Raising a lower bound with T1 and T2 operators, a few at a time: two C–N σ bonds and one lone pair of dimethylformamide with its N–C3 bond stretched to 1.65 Å

Dimethylformamide (C₃H₇NO, SMILES CN(C)C=O, with its heavy atoms numbered from the left), with its N–C3 bond stretched from 1.44 to 1.65 Å. Bond lengths in Å: C1–N 1.44. We keep 6 electrons in 5 localized RHF/6-31G orbitals, and freeze the other 34. Filled in the mean field: 1 = σ(C1–N), 2 = σ(N–C3), 3 = p(N). Empty: 4 = σ*(N–C3), 5 = σ*(C1–N).

Let a_p and b_p remove an up and a down electron from orbital p, and E_pq = a_p†a_q + b_p†b_q. Then H = Σ h_pq E_pq + ½ Σ (pq|rs) (E_pq E_rs − δ_qr E_ps) is defined by these rounded integrals, with h_pq = h_qp and (pq|rs) = (qp|rs) = (rs|pq). Any others are set to zero. That can drop small repulsion integrals, apart from their mean field, which we add to h. With that and the rounding, this H is only a model of the active space. Energies are in millihartree.
h11 = −3529, h22 = −3253, h33 = −3031, h44 = −2348, h55 = −2367, h12 = −210, h14 = −9, h15 = 518, h24 = −576, h25 = 24, h45 = −16
(11|11) = 750, (11|22) = 456, (11|33) = 526, (11|44) = 418, (11|55) = 672, (22|22) = 672, (22|33) = 502, (22|44) = 608, (22|55) = 430, (33|33) = 593, (33|44) = 450, (33|55) = 484, (44|44) = 618, (44|55) = 395, (55|55) = 663
(12|12) = 23, (13|13) = 47, (14|14) = 21, (15|15) = 167, (23|23) = 42, (24|24) = 166, (25|25) = 20, (34|34) = 19, (35|35) = 22, (45|45) = 18
(11|12) = 21, (11|14) = −14, (11|15) = −68, (11|24) = 132, (11|25) = −30, (11|45) = 4, (22|12) = 30, (22|14) = 29, (22|15) = −114, (22|24) = 76, (22|25) = 5, (22|45) = 3, (33|12) = 19, (33|14) = −4, (33|15) = −132, (33|24) = 140, (33|25) = 2, (33|45) = 18, (44|12) = 17, (44|14) = 25, (44|15) = −106, (44|24) = 12, (44|25) = 8, (44|45) = 5, (55|12) = 12, (55|14) = −14, (55|15) = −25, (55|24) = 125, (55|25) = −25, (55|45) = 7
(12|14) = 18, (12|15) = −17, (12|24) = 17, (12|25) = −16, (12|45) = −15, (13|23) = 23, (13|34) = 11, (13|35) = −27, (14|15) = −3, (14|24) = −6, (14|25) = −12, (14|45) = −16, (15|24) = −60, (15|25) = −8, (15|45) = −13, (23|34) = 25, (23|35) = −11, (24|25) = −4, (24|45) = 10, (25|45) = 16, (34|35) = −6

E₀ is the lowest energy of this finite-basis H for 6 electrons with total spin 0. ⟨H⟩ is linear in the moments γ_pq = ⟨E_pq⟩ and Γ(pq|rs) = ⟨E_pq E_rs⟩ − δ_qr γ_ps, the spin-free one- and two-electron reduced density matrices (RDMs). As H is real, we can take the state to be real, with γ_pq = γ_qp and Γ(pq|rs) = Γ(rs|pq) = Γ(qp|sr). Minimizing ⟨H⟩ over all values of the moments that meet a chosen set of necessary conditions is a semidefinite program, and gives a lower bound (the variational 2-RDM method, or bootstrap).

Our operators are the excitations E_pq, the triplet excitations M_pq = √6 b_p†a_q, the singlet pairs S_pq = b_q a_p + b_p a_q, the triplet pairs T_pq = √6 a_q a_p, the hole pairs S† and T†, and c_p = √2 a_p and c†. The square roots only clear fractions. Averaging a state over all directions of its spin leaves γ and Γ unchanged, so we always do so, for trial states too. Then γ and Γ determine the averages of our operators' products, through ⟨a_p†a_q⟩ = γ_pq/2, ⟨a_p†b_r†b_s a_q⟩ = [2Γ(pq|rs) + Γ(ps|rq)]/6 and ⟨a_p†a_r†a_s a_q⟩ = [Γ(pq|rs) − Γ(ps|rq)]/6, and the same with a and b exchanged.

The N-representability conditions that we impose are:
- Sum rules, two for the number of electrons and one for the total spin: Σ γ_pp = 6, Σ_r Γ(pq|rr) = 5γ_pq and Σ_r Γ(pr|rq) = −γ_pq.
- The square O†O has ⟨O†O⟩ ≥ 0 for every real combination O of the operators in a chosen basis, so that their moment matrix ⟨A†B⟩ is positive semidefinite. It has a block for each type of operator, and the constant 1 counts as type E. Complete blocks give the P (S, T), Q (S†, T†) and G (E, M) conditions.

For a cubic operator O, the three-body terms cancel in the anticommutator {O†, O} = O†O + OO†, which we take as its square. So ⟨{O†, O}⟩ ≥ 0 is one more condition on the same moments (Erdahl). Cubic operators in the basis get blocks of their own, with entries ⟨{A†, B}⟩. The blocks Ec and Ma hold the products E_pq c_r (spin 1/2) and M_pq a_r (spin 3/2), and if complete they give the T2 condition. Sc and Ta hold S_pq c_r (spin 1/2) and T_pq a_r (spin 3/2), and give T1. Not all are independent, as S_pq c_r + S_qr c_p + S_rp c_q = 0.

This H is small enough to diagonalize, so we do that first. To make a trial state, we take the main kets of the exact lowest state, and optimize and round their amplitudes. This trial state, which we don't normalize, gives an upper bound. In its kets, pq creates the singlet pair a_p†b_q† + a_q†b_p†, and pp creates a_p†b_p†.
ψ = 1000|11 22 33⟩ − 113|11 33 44⟩ − 81|22 33 55⟩ + 17|15 24 33⟩ − 12|11 22 44⟩ − 12|11 22 55⟩ − 12|12 33 44⟩ + 11|33 44 55⟩ − 10|11 24 33⟩ − 9|12 33 45⟩ − 9|12 33 55⟩ − 9|22 33 44⟩ − 8|11 33 55⟩ + 5|11 22 45⟩ + 2|11 25 33⟩ + 2|11 33 45⟩ + 2|14 33 55⟩ + |11 44 55⟩ + |15 33 44⟩ + |22 33 45⟩ − |25 33 44⟩
Its energy is U ≈ −11937.499, and its correlation energy, counted from its first ket, is 38. The orbitals hold 1.98, 1.97, 2.00, 0.03 and 0.02 electrons. By the gap we mean U minus the lower bound, and by a gain or loss a rise or fall of the lower bound. We also use E₀ to judge our progress and decide when to stop.

We start with every linear and quadratic operator in the basis. The bound is then −11938.534.

At each step we look for single operators or small groups that would rule out the current minimizer, and shortlist them, mainly by cheap estimates that use ψ. We try each candidate by solving again, and keep the one that raises the bound most per operator. Those that we show or work through are picked afterwards: the winner, and a sample that favours large gains and violations. Choices are made before rounding, and ties or very near ties are broken arbitrarily. Gains, losses and computed bounds follow from the rounded gaps, so a very small gain or loss shows as zero. Moments, matrix entries, weights and other diagnostics are each rounded from unrounded values, so they can disagree in the last digits, or show as zero when small. Numbers are computed in floating point unless they are called proved. Proved bounds are rounded outwards, and the windows between them come from the printed numbers, as do percentages. By the minimizer we mean the optimal moments, taken near their analytic centre if they aren't unique.

Step 1. The gap is 1.035. We try 22 candidates, and show 5.
Gains from some candidates: M21a5 and M54a5 → 0.035; M42a5 and M51a5 → 0.097; S14c5 → 0.000; S22c4 and S25c1 → 0.071; S25c1 → 0.005.
A larger group can help where its members can't. So when progress is slow, we may also add many of a block's operators at once, and repeatedly drop those that the certificate needs least. Of the groups along the way that are small enough for one step (never over 14) and keep over 15% of the gain that the pruning starts with, we take the one that gains most per operator. Blocks that are hardly violated or lack fewer than four operators are left out. A dash means that the operators added gain too little to be worth pruning, or that pruning left no such group. In block Ec the pruning starts from only 64 of the missing operators.
block | lowest eigenvalue if complete | missing operators | gain from all | group left by pruning | its gain | per operator
Ec | −0.0080 | 125 | 1.009 | E11c1, E21c2, E41c4, E42c5, E45c2, E51c5, E52c4 | 0.288 | 0.041
Ma | −0.0073 | 50 | 0.937 | M11a4, M12a5, M21a2, M21a4, M21a5, M41a2, M42a5, M44a5, M54a5 | 0.496 | 0.055
Sc | −0.0077 | 50 | 0.871 | S11c5, S22c1, S22c4, S22c5, S24c1, S24c5, S25c1, S33c4, S33c5, S44c1, S44c5, S55c1 | 0.387 | 0.032
We keep M11a4, M12a5, M21a2, M21a4, M21a5, M41a2, M42a5, M44a5 and M54a5.

The dual solution is a certificate: it writes ⟨H⟩ as the bound plus nonnegative terms, such as weighted squares. A term's slack is its value in ψ, so the slacks add up to the gap and show where the bound, or ψ, falls short. In a tight certificate, an operator's square can therefore have a large weight only if the operator nearly annihilates ψ. A certificate's split into squares isn't unique, so squares that we quote in different places can come from different splits. If a square averages to −v at the minimizer, forcing it up to zero should raise the bound by about kv²/2, where k is its stiffness. A new operator often gains more than that, since it allows other squares too. One extra solve gives the stiffness of every square: 1/k = gᵀ(∇²Φ)⁻¹g, where g is the gradient of that average with respect to the independent moments, and Φ = −μ Σ log det is the interior-point solver's barrier, summed over the blocks and scalar inequalities, at the central path's point with μ = gap/200.

Step 2. The gap is 0.539. We try 25 candidates, and show 7.
Slack in each block or other part of the certificate, leaving out any that rounds to zero: E 0.23, M 0.07, S 0.04, S† 0.10, T† 0.03, Ma 0.07.
Terms with most slack, taking at most one from each block: the square of E15 − 0.95 E22 − 0.91 E44 + 0.85 E11 + … with weight 38 has 0.09; the square of S33† + 0.31 S22† + 0.22 S12† + 0.1 S24† + … with weight 136 has 0.05; the square of M11a4 + 0.3 M21a2 − 0.29 M12a5 − 0.26 M21a5 + … with weight 151 has 0.05.
The minimizer has Γ(25|52) = −0.0145 (−0.0152 in ψ; coefficient 20 in ⟨H⟩, counting every term with this moment) and Γ(12|45) = 0.0147 (0.0132 in ψ; coefficient −30 in ⟨H⟩). For A = M22a5, B = M21a4, C = M42a5 and D = M41a2,
⟨{A†, A}⟩ = 3γ22 − 3Γ(22|22) − Γ(22|55) − 2Γ(25|52) = 0.00930
⟨{A†, B}⟩ = Γ(12|45) − Γ(15|42) = 0.03155, ⟨{B†, B}⟩ = 3γ22 − 2Γ(11|22) + Γ(11|44) − Γ(12|21) − Γ(14|41) − 2Γ(22|44) − Γ(24|42) = 0.1133
⟨{A†, C}⟩ = 3γ24 − 3Γ(22|24) − 2Γ(24|55) − Γ(25|54) = 0.0073, ⟨{B†, C}⟩ = 0, ⟨{C†, C}⟩ = 3γ44 − 2Γ(22|44) + Γ(22|55) − Γ(24|42) − Γ(25|52) − 2Γ(44|55) − Γ(45|54) = 0.113
⟨{A†, D}⟩ = Γ(14|25) + 2Γ(15|24) = 0.1649, ⟨{B†, D}⟩ = −3Γ(24|24) = 0.677, ⟨{C†, D}⟩ = Γ(12|25) + Γ(14|45) − Γ(15|22) + 2Γ(15|44) = 0.00, ⟨{D†, D}⟩ = 3γ44 + Γ(11|22) − 2Γ(11|44) − Γ(12|21) − Γ(14|41) − 2Γ(22|44) − Γ(24|42) = 5.87
So O = A − 0.35B − 0.06C + 0.01D has ⟨{O†, O}⟩ = −0.00023, against 0.0017 in ψ.
Adding M22a5 would give the enlarged matrix the lowest eigenvalue −0.00070, whose eigenvector's square has stiffness 28000, which suggests a gain of 0.007. It gains 0.023.
Other candidates:
add | lowest eigenvector of the enlarged matrix | eigenvalue −v | eigenvector's square in ψ | k | kv²/2 | gain
M32a3 | 0.8 M21a2 + 0.4 M44a5 + 0.4 M32a3 + 0.2 M42a5 + … | −0.00013 | 0.000059 | 390000 | 0.003 | 0.012
M41a5 | 0.6 M41a5 + 0.5 M11a4 + 0.5 M54a5 − 0.3 M44a5 + … | −0.0036 | 0.0010 | 11000 | 0.071 | 0.049
M42a4 | 0.7 M42a4 + 0.5 M54a5 + 0.4 M44a5 + 0.3 M11a4 + … | −0.0012 | 0.00037 | 21000 | 0.015 | 0.033
M51a5 | 0.7 M51a5 + 0.4 M11a4 + 0.4 M54a5 + 0.3 M21a2 + … | −0.0023 | 0.00025 | 19000 | 0.050 | 0.082
S11c4, S15c2, S44c2 | 0.8 S15c2 − 0.5 S44c2 + 0.2 S11c4 | −0.0022 | 0.0019 | 13000 | 0.031 | 0.023
S12c3, S45c3 | S45c3 − 0.04 S12c3 | −0.00055 | 0.00070 | 26000 | 0.004 | 0.004
We keep M51a5, which takes two electrons from σ(C1–N) and σ*(C1–N) and puts one into σ*(C1–N). The new certificate has M51a5 in the square of M51a5 + M21a2 + 0.28 M42a5 + 0.24 M21a5 + …, with weight 41, and its cross terms with M51a5 supply −22 of the coefficient −120 of Γ(15|42) in ⟨H⟩.

Step 3. The gap is 0.457. We try 25 candidates, and show 10.
(a) The minimizer has Γ(44|55) = 0.0047 (0.0026 in ψ) and Γ(12|45) = 0.0145 (0.0132 in ψ; coefficient −30 in ⟨H⟩). For A = M51a5, B = M52a4 and C = M42a5,
⟨{A†, A}⟩ = 3γ55 − Γ(11|55) − 2Γ(15|51) − 3Γ(55|55) = 0.0015
⟨{A†, B}⟩ = Γ(12|54) − Γ(14|52) = 0.00032, ⟨{B†, B}⟩ = 3γ55 + Γ(22|44) − 2Γ(22|55) − Γ(24|42) − Γ(25|52) − 2Γ(44|55) − Γ(45|54) = 0.0018
⟨{A†, C}⟩ = −2Γ(12|45) − Γ(15|42) = −0.0122, ⟨{B†, C}⟩ = −3Γ(45|45) = −0.0126, ⟨{C†, C}⟩ = 3γ44 − 2Γ(22|44) + Γ(22|55) − Γ(24|42) − Γ(25|52) − 2Γ(44|55) − Γ(45|54) = 0.114
So O = A + 0.9B + 0.2C has ⟨{O†, O}⟩ = −0.0013, against 0.0013 in ψ.
Adding M52a4 would give eigenvalue −0.0010 and stiffness 33000, so we expect 0.017. It gains 0.062.
(b) The minimizer has Γ(45|54) = −0.0008 (0.0002 in ψ; coefficient 18 in ⟨H⟩) and γ44 = 0.0294 (0.0285 in ψ). For A = S45c3 and B = S12c3,
⟨{A†, A}⟩ = 4 − 2γ33 − 2γ44 − 2γ55 + Γ(33|44) + Γ(33|55) + 2Γ(44|55) + 2Γ(45|54) = 0.00583
⟨{A†, B}⟩ = 2Γ(14|25) + 2Γ(15|24) = 0.1542, ⟨{B†, B}⟩ = 4 − 2γ11 − 2γ22 − 2γ33 + 2Γ(11|22) + Γ(11|33) + 2Γ(12|21) + Γ(22|33) = 3.92
So O = A − 0.04B has ⟨{O†, O}⟩ = −0.00023, against 0.00072 in ψ.
Adding S12c3 and S45c3 would give eigenvalue −0.00023 and stiffness 39000, so we expect 0.001. They gain 0.001.
Gains from other candidates: M11a5 → 0.029; M12a4 → 0.016; M24a5 → 0.007; M31a3 → 0.016; M41a4 → 0.016; M41a5 → 0.029; M42a4 → 0.027; M51a2 → 0.035.
We keep M52a4, which takes two electrons from σ(N–C3) and σ*(N–C3) and puts one into σ*(C1–N). Since M52a4 takes an electron from the nearly empty σ*(N–C3), and its adjoint takes an electron from the nearly empty σ*(C1–N), both nearly annihilate ψ, and its square averages to only 0.0030 there. The new certificate has M52a4 in the square of M51a5 + 0.57 M21a2 + 0.56 M52a4 + 0.03 M12a5 + …, with weight 98, and its cross terms with M52a4 supply −11 of the coefficient −26 of Γ(15|45) in ⟨H⟩.

Step 4. The gap is 0.395. We try 22 candidates, and show 10.
Slack by part: E 0.150, M 0.029, S 0.034, S† 0.065, T† 0.022, Ma 0.095.
(a) The minimizer has Γ(44|55) = 0.0040 (0.0026 in ψ) and Γ(14|54) = 0.0005 (0.0000 in ψ; coefficient −32 in ⟨H⟩). For A = M54a5, B = M41a5 and C = M12a5,
⟨{A†, A}⟩ = 3γ55 − Γ(44|55) − 2Γ(45|54) − 3Γ(55|55) = 0.00388
⟨{A†, B}⟩ = −3Γ(14|54) = −0.00162, ⟨{B†, B}⟩ = 3γ44 − 2Γ(11|44) + Γ(11|55) − Γ(14|41) − Γ(15|51) − 2Γ(44|55) − Γ(45|54) = 0.0020
⟨{A†, C}⟩ = −Γ(12|45) − 2Γ(15|42) = 0.0191, ⟨{B†, C}⟩ = −3Γ(12|14) = 0.0010, ⟨{C†, C}⟩ = 3γ11 − 2Γ(11|22) − 2Γ(11|55) − Γ(12|21) − Γ(15|51) + Γ(22|55) − Γ(25|52) = 0.115
So O = A + 0.7B − 0.2C has ⟨{O†, O}⟩ = −0.00073, against 0.0014 in ψ.
Adding M41a5 would give eigenvalue −0.0015 and stiffness 11000, so we expect 0.012. It gains 0.026.
(b) The minimizer has Γ(44|44) = 0.0271 (0.0262 in ψ) and Γ(11|44) = 0.0553 (0.0536 in ψ). For A = M42a4, B = M41a5, C = M51a4 and D = M24a5,
⟨{A†, A}⟩ = 3γ44 − Γ(22|44) − 2Γ(24|42) − 3Γ(44|44) = 0.00134
⟨{A†, B}⟩ = Γ(12|54) − Γ(14|52) = 0.00048, ⟨{B†, B}⟩ = 3γ44 − 2Γ(11|44) + Γ(11|55) − Γ(14|41) − Γ(15|51) − 2Γ(44|55) − Γ(45|54) = 0.00197
⟨{A†, C}⟩ = −2Γ(12|45) − Γ(15|42) = −0.0124, ⟨{B†, C}⟩ = −3Γ(45|45) = −0.0115, ⟨{C†, C}⟩ = 3γ55 + Γ(11|44) − 2Γ(11|55) − Γ(14|41) − Γ(15|51) − 2Γ(44|55) − Γ(45|54) = 0.117
⟨{A†, D}⟩ = 3Γ(24|25) = 0.008, ⟨{B†, D}⟩ = −3Γ(14|24) = −0.072, ⟨{C†, D}⟩ = 3Γ(15|25) = 0.05, ⟨{D†, D}⟩ = 3γ22 − 2Γ(22|44) − 2Γ(22|55) − Γ(24|42) − Γ(25|52) + Γ(44|55) − Γ(45|54) = 5.87
So O = A + 0.9B + 0.2C + 0.01D has ⟨{O†, O}⟩ = −0.0010, against 0.0011 in ψ.
Adding M24a5, M41a5, M42a4 and M51a4 would give eigenvalue −0.0025 and stiffness 13000, so we expect 0.041. They gain 0.171.
Gains from other candidates: M11a5 → 0.039; M12a4 → 0.043; M22a5 → 0.032; M42a4 → 0.024; M51a2 → 0.039; M51a4 → 0.011; M52a5 → 0.013; S11c3, S22c3, S44c3 and S55c3 → 0.027.
We keep M24a5, M41a5, M42a4 and M51a4. To see why M42a5 and M24a5 go together, note that (M42a5)†|11 33 44⟩ = −(M24a5)†|11 22 33⟩. These kets have amplitudes −113 and 1000 in ψ, so they cancel in the adjoint of M42a5 − 0.11 M24a5. Its square averages to 0.040 in ψ, against 0.12 for M42a5 alone.

Step 5. The gap is 0.224. We try 17 candidates, and show 6.
Slack by part: E 0.073, M 0.015, S 0.013, S† 0.058, T† 0.017, Ma 0.048.
The minimizer has Γ(14|22) = −0.0018 (−0.0003 in ψ; coefficient 58 in ⟨H⟩). For A = M12a4, B = M42a4, C = M11a2 and D = M21a4,
⟨{A†, A}⟩ = 3γ11 − 2Γ(11|22) − 2Γ(11|44) − Γ(12|21) − Γ(14|41) + Γ(22|44) − Γ(24|42) = 0.0008
⟨{A†, B}⟩ = 3γ14 − Γ(12|24) − 2Γ(14|22) − 3Γ(14|44) = 0.00080, ⟨{B†, B}⟩ = 3γ44 − Γ(22|44) − 2Γ(24|42) − 3Γ(44|44) = 0.0018
⟨{A†, C}⟩ = 3Γ(11|14) + Γ(12|24) − Γ(14|22) = 0.0003, ⟨{B†, C}⟩ = Γ(11|44) + 2Γ(14|41) = −0.0021, ⟨{C†, C}⟩ = 3γ11 − 3Γ(11|11) − Γ(11|22) − 2Γ(12|21) = 0.0031
⟨{A†, D}⟩ = −3Γ(12|12) = −0.0085, ⟨{B†, D}⟩ = −3Γ(12|42) = 0.0010, ⟨{C†, D}⟩ = −3Γ(12|42) = 0.001, ⟨{D†, D}⟩ = 3γ22 − 2Γ(11|22) + Γ(11|44) − Γ(12|21) − Γ(14|41) − 2Γ(22|44) − Γ(24|42) = 0.11
So O = A − 0.8B − 0.5C + 0.1D has ⟨{O†, O}⟩ = −0.0014, against 0.00031 in ψ.
Adding M11a2 and M12a4 would give eigenvalue −0.0010 and stiffness 42000, so we expect 0.021. They gain 0.037, and separately they gain 0.012 and 0.026.
Other candidates:
add | eigenvector | −v | in ψ | k | kv²/2 | gain
M12a4 | 0.7 M12a4 − 0.5 M42a4 + 0.3 M11a4 + 0.2 M52a4 + … | −0.00063 | 0.000022 | 87000 | 0.017 | 0.026
M14a5 | 0.5 M52a4 + 0.5 M54a5 − 0.4 M11a4 − 0.006 M14a5 + … | −0.000049 | 0.00014 | 1000000 | 0.001 | 0.004
M22a5, M51a2 | 0.7 M22a5 − 0.4 M21a2 + 0.4 M51a5 + 0.3 M21a5 + … | −0.00078 | 0.000071 | 47000 | 0.014 | 0.054
M33a5 | 0.6 M33a5 − 0.5 M21a5 + 0.5 M44a5 − 0.2 M54a5 + … | −0.00026 | 0.000031 | 330000 | 0.011 | 0.018
M51a2 | 0.8 M11a4 + 0.3 M54a5 + 0.2 M21a2 + 0.009 M51a2 + … | −0.00027 | 0.000053 | 1300000 | 0.047 | 0.028
We keep M51a2, which takes two electrons from σ(C1–N) and σ(N–C3) and puts one into σ*(C1–N).

Step 6. The gap is 0.196. We try 17 candidates, and show 6.
Terms with most slack: the square of E15 − 0.65 E24 + 0.18 E55 − 0.39 + … with weight 275 has 0.06; the square of S12† + 0.22 S22† − 0.19 S11† + 0.09 S24† + … with weight 102 has 0.025.
add | eigenvector | −v | in ψ | k | kv²/2 | gain
M11a5 | 0.8 M11a5 + 0.5 M21a2 − 0.4 M51a5 + 0.2 M41a5 + … | −0.00070 | 0.000045 | 78000 | 0.019 | 0.025
M22a5 | 0.7 M22a5 − 0.4 M21a2 + 0.4 M51a5 + 0.3 M21a5 + … | −0.00065 | 0.000064 | 50000 | 0.011 | 0.026
M12a4 | 0.7 M12a4 − 0.6 M42a4 + 0.2 M11a4 + 0.2 M21a2 + … | −0.00058 | 0.000023 | 84000 | 0.014 | 0.026
M33a5 | 0.6 M33a5 − 0.6 M21a5 + 0.4 M44a5 − 0.2 M54a5 + … | −0.00025 | 0.000020 | 340000 | 0.011 | 0.017
M41a4 | 0.5 M52a4 − 0.4 M41a4 + 0.4 M21a5 − 0.3 M41a5 + … | −0.000057 | 0.000036 | 1100000 | 0.002 | 0.004
M52a5 | 0.6 M52a5 − 0.4 M21a5 + 0.4 M52a4 − 0.4 M41a5 + … | −0.00015 | 0.000032 | 130000 | 0.001 | 0.005
We keep M22a5, which takes two electrons from σ(N–C3) and σ*(C1–N) and puts one into σ(N–C3). Note that M22a5|15 24 33⟩ = M41a2|11 22 33⟩ and M22a5|12 33 45⟩ = −M41a2|11 22 33⟩. In ψ, |15 24 33⟩, |12 33 45⟩ and |11 22 33⟩ have amplitudes 17, −9 and 1000, so they cancel in M22a5 − 0.026 M41a2. Its square averages to 0.0058 in ψ, against 0.010 for M22a5 alone. The new certificate has M22a5 in the square of M11a4 − 0.6 M22a5 − 0.34 M54a5 − 0.25 M51a5 + …, with weight 143.

Step 7. The gap is 0.170. We try 16 candidates.
As a check, we then solve for each operator not yet in block Ma, with these gains: M11a2 → 0.015; M11a3 → 0.000; M11a5 → 0.020; M12a3 → 0.000; M12a4 → 0.012; M13a4 → 0.000; M13a5 → 0.000; M14a5 → 0.005; M21a3 → 0.000; M22a3 → 0.000; M22a4 → 0.013; M23a4 → 0.000; M23a5 → 0.000; M31a2 → 0.000; M31a3 → 0.007; M31a4 → 0.000; M31a5 → 0.000; M32a3 → 0.013; M32a4 → 0.000; M32a5 → 0.000; M33a4 → 0.013; M33a5 → 0.020; M34a5 → 0.000; M41a3 → 0.000; M41a4 → 0.007; M42a3 → 0.000; M43a4 → 0.000; M43a5 → 0.000; M51a3 → 0.000; M52a3 → 0.000; M52a5 → 0.004; M53a4 → 0.000; M53a5 → 0.000.
The best of these is also the best of our candidates. We keep M11a5, which takes two electrons from σ(C1–N) and σ*(C1–N) and puts one into σ(C1–N). The new certificate has M11a5 in the square of M11a5 + 0.68 M22a5 + 0.3 M54a5 − 0.28 M51a5 + …, with weight 90.

Step 8. The gap is 0.150. We try 13 candidates, and show 7.
Slack by part: E 0.051, M 0.013, S 0.011, S† 0.043, T† 0.009, Ma 0.023.
add | eigenvector | −v | in ψ | k | kv²/2 | gain
M11a2 | 0.7 M11a2 + 0.5 M21a2 − 0.3 M51a5 − 0.2 M11a4 + … | −0.00015 | 0.000055 | 360000 | 0.004 | 0.011
M12a4 | 0.8 M12a4 − 0.5 M42a4 + 0.2 M21a2 + 0.1 M22a5 + … | −0.00038 | 0.000023 | 160000 | 0.012 | 0.015
M14a5 | 0.8 M54a5 + 0.5 M52a4 − 0.2 M22a5 − 0.011 M14a5 + … | −0.00017 | 0.00023 | 180000 | 0.003 | 0.007
M22a4 | 0.7 M22a4 + 0.6 M42a4 + 0.2 M54a5 − 0.1 M52a4 + … | −0.00017 | 0.000065 | 290000 | 0.004 | 0.006
M32a3 | 0.6 M22a5 + 0.5 M32a3 − 0.4 M11a4 + 0.2 M44a5 + … | −0.000039 | 0.000018 | 1100000 | 0.001 | 0.003
M41a4 | 0.6 M21a5 − 0.5 M41a4 + 0.3 M22a5 − 0.2 M42a4 + … | −0.000055 | 0.000021 | 1000000 | 0.002 | 0.004
M52a5 | 0.5 M52a5 + 0.4 M21a2 − 0.3 M22a5 + 0.3 M52a4 + … | −0.00011 | 0.000063 | 290000 | 0.002 | 0.005
We keep M12a4, which takes two electrons from σ(N–C3) and σ*(N–C3) and puts one into σ(C1–N). Since M12a4 puts an electron into the nearly full σ(C1–N), and its adjoint puts an electron into the nearly full σ(N–C3), both nearly annihilate ψ, and its square averages to only 0.0009 there. The new certificate has M12a4 in the square of M22a5 + 0.95 M12a4 + 0.95 M21a5 + 0.25 M52a4 + …, with weight 39, and its cross terms with M12a4 supply −36 of the coefficient −228 of Γ(15|22) in ⟨H⟩.

Step 9. The gap is 0.135. We try 13 candidates, and show 8.
Terms with most slack: the square of E15 − 0.67 E24 + 0.13 E44 − 0.39 + … with weight 231 has 0.053; the square of S22† − 0.78 S11† + 0.69 S12† − 0.47 S33† + … with weight 78 has 0.016.
add | eigenvector | −v | in ψ | k | kv²/2 | gain
M11a2 | 0.6 M11a2 − 0.4 M21a5 + 0.3 M21a2 + 0.3 M54a5 + … | −0.00013 | 0.000075 | 200000 | 0.002 | 0.010
M11a2, M22a4, M52a5 | 0.5 M22a4 + 0.4 M11a2 + 0.4 M42a4 − 0.3 M21a5 + … | −0.00021 | 0.000075 | 250000 | 0.006 | 0.016
M14a5 | 0.8 M54a5 + 0.5 M52a4 + 0.3 M44a5 − 0.009 M14a5 + … | −0.00013 | 0.00018 | 210000 | 0.002 | 0.005
M22a4 | 0.8 M22a4 + 0.5 M42a4 + 0.2 M54a5 − 0.1 M21a2 + … | −0.00013 | 0.000046 | 440000 | 0.004 | 0.007
M31a3 | 0.6 M31a3 + 0.6 M21a5 + 0.3 M11a5 + 0.2 M22a5 + … | −0.000063 | 0.0000076 | 510000 | 0.001 | 0.005
M32a3 | 0.6 M22a5 + 0.5 M32a3 − 0.4 M11a4 + 0.3 M44a5 + … | −0.000032 | 0.000018 | 1400000 | 0.001 | 0.003
M33a4 | 0.6 M33a4 − 0.5 M42a4 − 0.3 M54a5 + 0.3 M11a4 + … | −0.000073 | 0.000010 | 950000 | 0.003 | 0.007
M52a5 | 0.5 M52a5 − 0.4 M22a5 − 0.3 M21a5 − 0.3 M41a5 + … | −0.00012 | 0.000062 | 250000 | 0.002 | 0.008
We keep M11a2, which takes two electrons from σ(C1–N) and σ(N–C3) and puts one into σ(C1–N).

Step 10. The gap is 0.125. We try 9 candidates, and show 6.
add | eigenvector | −v | in ψ | k | kv²/2 | gain
M14a5 | 0.7 M54a5 − 0.4 M11a2 + 0.3 M11a4 − 0.007 M14a5 + … | −0.000025 | 0.000061 | 1600000 | 0.001 | 0.001
M22a4 | 0.8 M22a4 + 0.5 M42a4 + 0.2 M11a2 − 0.1 M52a4 + … | −0.00013 | 0.000033 | 490000 | 0.004 | 0.006
M31a3 | 0.6 M31a3 + 0.5 M21a5 + 0.4 M22a5 − 0.3 M11a4 + … | −0.000045 | 0.0000090 | 1400000 | 0.001 | 0.004
M32a3 | 0.5 M32a3 − 0.4 M12a4 + 0.3 M22a5 + 0.3 M41a5 + … | −0.000032 | 0.000023 | 1900000 | 0.001 | 0.002
M33a4 | 0.7 M33a4 − 0.5 M42a4 − 0.3 M54a5 + 0.2 M11a4 + … | −0.000078 | 0.000010 | 980000 | 0.003 | 0.006
M52a5 | 0.5 M52a5 − 0.4 M41a5 + 0.4 M12a4 + 0.4 M52a4 + … | −0.000041 | 0.000038 | 1100000 | 0.001 | 0.002
We keep M22a4, which takes two electrons from σ(N–C3) and σ*(N–C3) and puts one into σ(N–C3). The new certificate has M22a4 in the square of M22a4 − 0.43 M51a5 − 0.36 M54a5 + 0.29 M11a2 + …, with weight 121, and its cross terms with M22a4 supply 71 of the coefficient 264 of Γ(11|24) in ⟨H⟩.

Step 11. The gap is 0.119. We try 3 candidates, and show 1.
Gains from some candidates: M14a5 → 0.002.
We again add many operators at once and prune them. In block Ec the pruning starts from only 64 of the missing operators.
block | lowest eigenvalue if complete | missing operators | gain from all | group left by pruning | its gain | per operator
Ec | −0.00059 | 125 | 0.094 | – | – | –
Ma | −0.00048 | 29 | 0.021 | M13a5, M23a4, M23a5, M31a2, M31a4, M31a5, M32a4, M32a5, M34a5, M41a3, M42a3, M51a3, M52a3 | 0.013 | 0.0010
Sc | −0.00043 | 50 | 0.023 | S11c3, S22c3, S44c3, S55c3 | 0.007 | 0.0018
We keep M14a5, which takes two electrons from σ*(N–C3) and σ*(C1–N) and puts one into σ(C1–N).

Step 12. The gap is 0.117. We try 2 candidates.
For A = S55c3, B = S44c3, C = S22c3 and D = S11c3,
⟨{A†, A}⟩ = 8 − 4γ33 − 8γ55 + 4Γ(33|55) + 4Γ(55|55) = 0.05483
⟨{A†, B}⟩ = 4Γ(45|45) = 0.01561, ⟨{B†, B}⟩ = 8 − 4γ33 − 8γ44 + 4Γ(33|44) + 4Γ(44|44) = 0.10446
⟨{A†, C}⟩ = 4Γ(25|25) = −0.0632, ⟨{B†, C}⟩ = 4Γ(24|24) = −0.8912, ⟨{C†, C}⟩ = 8 − 8γ22 − 4γ33 + 4Γ(22|22) + 4Γ(22|33) = 7.874
⟨{A†, D}⟩ = 4Γ(15|15) = −0.6430, ⟨{B†, D}⟩ = 4Γ(14|14) = −0.0699, ⟨{C†, D}⟩ = 4Γ(12|12) = 0.013, ⟨{D†, D}⟩ = 8 − 8γ11 − 4γ33 + 4Γ(11|11) + 4Γ(11|33) = 7.924
So O = A − 0.87B − 0.09C + 0.07D has ⟨{O†, O}⟩ = −0.00051, against 0.00041 in ψ.
Adding S11c3, S22c3, S44c3 and S55c3 would give eigenvalue −0.00035 and stiffness 81000, so we expect 0.005. They gain 0.007.
Gains from other candidates: S11c3, S22c3, S44c3, S45c3 and S55c3 → 0.009.
We keep S11c3, S22c3, S44c3, S45c3 and S55c3. Note that S55c3|22 33 55⟩ = S11c3|11 22 33⟩. These kets have amplitudes −81 and 1000 in ψ, so they cancel in S55c3 + 0.081 S11c3. Its square averages to 0.0030 in ψ, against 0.055 for S55c3 alone. The new certificate has S11c3 in the square of S44c3 − 0.95 S55c3 − 0.18 S45c3 − 0.07 S11c3 + …, with weight 28.

Step 13. The gap is 0.108. We try 15 candidates, and show 4.
Slack by part: E 0.043, M 0.008, S 0.008, S† 0.025, T† 0.001, Ma 0.015, Sc 0.008.
Gains from some candidates: M32a3 → 0.000; M52a5 → 0.000; S24c3 → 0.002; S12c3 → 0.002.
We again add many operators at once and prune them. In block Ec the pruning starts from only 64 of the missing operators.
block | lowest eigenvalue if complete | missing operators | gain from all | group left by pruning | its gain | per operator
Ec | −0.00062 | 125 | 0.083 | – | – | –
Ma | −0.00031 | 28 | 0.011 | M13a5, M23a4, M31a2, M31a4, M31a5, M32a4, M32a5, M34a5, M41a3, M42a3, M43a4, M51a3, M52a3, M53a5 | 0.005 | 0.0004
Sc | −0.00022 | 45 | 0.013 | S11c2, S11c5, S22c1, S22c4, S33c1, S33c2, S33c4, S33c5, S44c2, S45c1, S55c1, S55c2 | 0.009 | 0.0008
We keep S24c3, which takes three electrons from σ(N–C3), p(N) and σ*(N–C3).

With 28 operators added, the bound is −11937.605 and the gap is 0.106. We stop here, after trying two more steps and undoing them, because they gain little per operator. The first one's best candidate, S14c3, would gain only 0.001. Adding many operators at once and pruning them gives no better small group.

To judge what completing one block would gain, we can add up kv²/2 over the negative eigenvectors that it would have at the last minimizer:
block | lowest eigenvalue | Σ kv²/2 | gain
Ec | −0.00058 | 0.051 | 0.081
Ma | −0.00029 | 0.008 | 0.009
Sc | −0.00021 | 0.008 | 0.011
Ta | 0 | 0 | 0.000
Completing every cubic block would leave a gap of 0.025.

Call an orbital full if it holds over 1.5 electrons in ψ, empty if under 0.5, and otherwise half-full. This is what the bound loses when a whole class of operators is taken out of the basis, leaving aside the constant and any linear operators:
block | takes electrons from | puts them into | operators | loss
Ma | full, full | full | 2 | 0.006
Ma | empty, full | full | 8 | 0.223
Ma | empty, empty | full | 2 | 0.015
Ma | full, full | empty | 2 | 0.079
Ma | empty, full | empty | 6 | 0.192
Ma | empty, empty | empty | 2 | 0.053
Sc | full, full, full | – | 2 | 0.011
Sc | empty, full, full | – | 1 | 0.002
Sc | empty, empty, full | – | 3 | 0.011

The sum-of-squares certificate for the conditions that we chose, rounded to rational numbers and verified in exact arithmetic, proves E₀ ≥ −11937.605. These are some of its main squares:
weight | operator | slack
191 | E15 − 0.75 E24 − 0.13 E42 − 0.23 + … | 0.043
154 | S22† + 0.36 S12† + 0.11 S24† + 0.11 S44† + … | 0.007
113 | M54a5 − 0.49 M12a4 − 0.44 M22a5 + 0.41 M11a5 + … | 0.005
106 | M11a4 − 0.64 M22a5 + 0.44 M44a5 + 0.31 M21a5 + … | 0.005
70 | M42a4 + 0.74 M11a5 + 0.62 M22a4 + 0.44 M22a5 + … | 0.002
31 | S44c3 − 0.92 S55c3 − 0.2 S45c3 + 0.11 S22c3 + … | 0.009
Note that S44c3|11 33 44⟩ = S22c3|11 22 33⟩. These kets have amplitudes −113 and 1000 in ψ, so they cancel in S44c3 + 0.11 S22c3. Its square averages to 0.0041 in ψ, against 0.10 for S44c3 alone.

With the trial state, we have proved −11937.605 ≤ E₀ ≤ −11937.498, a window of 0.107, or 0.28% of ψ's correlation energy. Our earlier diagonalization gave E₀ ≈ −11937.523, so the lower bound is off by 0.082 and the upper by 0.025.